The low levels of He₂H₆⁹⁺ as a bicapped trigonal antiprism

Nuclei 1–3 (charge 1) are at height z = 0.72, 0.72 from the z axis, at azimuths 0°, 120° and 240°; nuclei 4–6 (charge 1) are at height z = −0.72, 0.72 from the z axis, at azimuths 60°, 180° and 300°; nucleus 7 (charge 2) is at (0,0,2.16); nucleus 8 (charge 2) is at (0,0,−2.16). They are held fixed. An electron in ℝ³, at distances r₁, …, r₈ from them, has H = −½Δ − 1/r₁ − … − 1/r₆ − 2/r₇ − 2/r₈ in atomic units. Which levels lie below −4.205, and in what order?

Bounds are rounded outwards (lower ones down, upper ones up). Gaps come from the printed bounds.

The point group D₃d makes the sites within {1–6} and {7,8} equivalent. Its 6 symmetry sectors are named here by a function that belongs to each, about the centroid, (s) being the invariant one and φ the azimuth; (x,y) and (xy) are 2-fold. The second level of (s) is called 2(s). One s orbital on each of the 8 sites spans 2×(s), (x,y), 2×(z) and (xy), and the 24 p orbitals span 3×(s), 4×(x,y), 3×(z), 4×(xy), (sin 3φ) and (z sin 3φ).

The table gives the distances Rᵢⱼ and, from their unrounded values, the potential of the other charges Zⱼ and ⟨H⟩ (rounded up) in each nucleus's own 1s orbital.
site | to 1 | to 2 | to 3 | to 4 | to 5 | to 6 | to 7 | to 8 | Σ Zⱼ/Rᵢⱼ | 1s energy
1 | 0 | 1.25 | 1.25 | 1.61 | 2.04 | 1.61 | 1.61 | 2.97 | 5.25 | −5.16
7 | 1.61 | 1.61 | 1.61 | 2.97 | 2.97 | 2.97 | 0 | 4.32 | 3.34 | −5.32

By Birman–Schwinger, the levels below −(2.9)²/2 are as many as the eigenvalues above 2.9 of Σ ZᵢPᵢₙ/n, where Zᵢ is site i's charge and Pᵢₙ projects on its shell n of Sturmians (hydrogen orbitals with exponent 2.9) in the inner product of −½Δ + 4.205. Past shell N, replacing 1/n by 0 can only lower that count, and by 1/(N+1) only raise it. The larger count is finite once 10/(N+1) < 2.9, from N = 3 on. Interval arithmetic gives these numbers of levels in each sector, and of states in all:
N | (s) | (x,y) | (z) | others | states | time
2 | ≥0 | ≥0 | ≥0 | ≥0 | ≥0 | 5 ms
3 | 1–6 | 0–3 | 0–4 | 0–2 | 1–20 | 20 ms
4 | 1–2 | 0–1 | 1–2 | 0–1 | 2–8 | 30 ms
6 | 2 | 1 | 1–2 | 0 | 5–6 | 70 ms
8 | 2 | 1 | 2 | 0 | 6 | 0.2 s
So exactly 6 states, not counting spin, lie below −4.205.

Moving the exponent from 2.9 until a count changes encloses each level E.
level | N=4 (0.1 s) | N=8 (0.3 s) | N=13 (3.7 s) | functions | last gap/(−E)
1(s) | [−6.89, −5.56] | [−6.391, −6.338] | [−6.377, −6.366] | 640 | 0.2%
2(s) | [−6.35, −3.73] | [−5.39, −4.91] | [−5.255, −5.157] | 640 | 2%
1(x,y) | [−5.03, −3.80] | [−4.742, −4.685] | [−4.7308, −4.7238] | 1089 | 0.1%
1(z) | [−6.84, −4.61] | [−5.88, −5.67] | [−5.810, −5.767] | 640 | 0.7%
2(z) | [−5.62, −2.81] | [−4.78, −4.24] | [−4.65, −4.54] | 640 | 2%
Of 8 pairs of levels in different sectors, these columns order 1, 7 and 8. N = 13 proves 1(s) < 1(z) < 2(s) < 1(x,y) < 2(z).

The first excitation, to 1(z), costs between 0.556 and 0.610.

With all lengths times 0.5, N = 13 gives 1(s) in [−11.0589, −11.0530], 1(z) in [−9.069, −9.050], 2(s) in [−6.980, −6.941], 1(x,y) in [−6.9729, −6.9698] and 2(z) in [−4.888, −4.861]. These enclosures don't show that any pair changes order.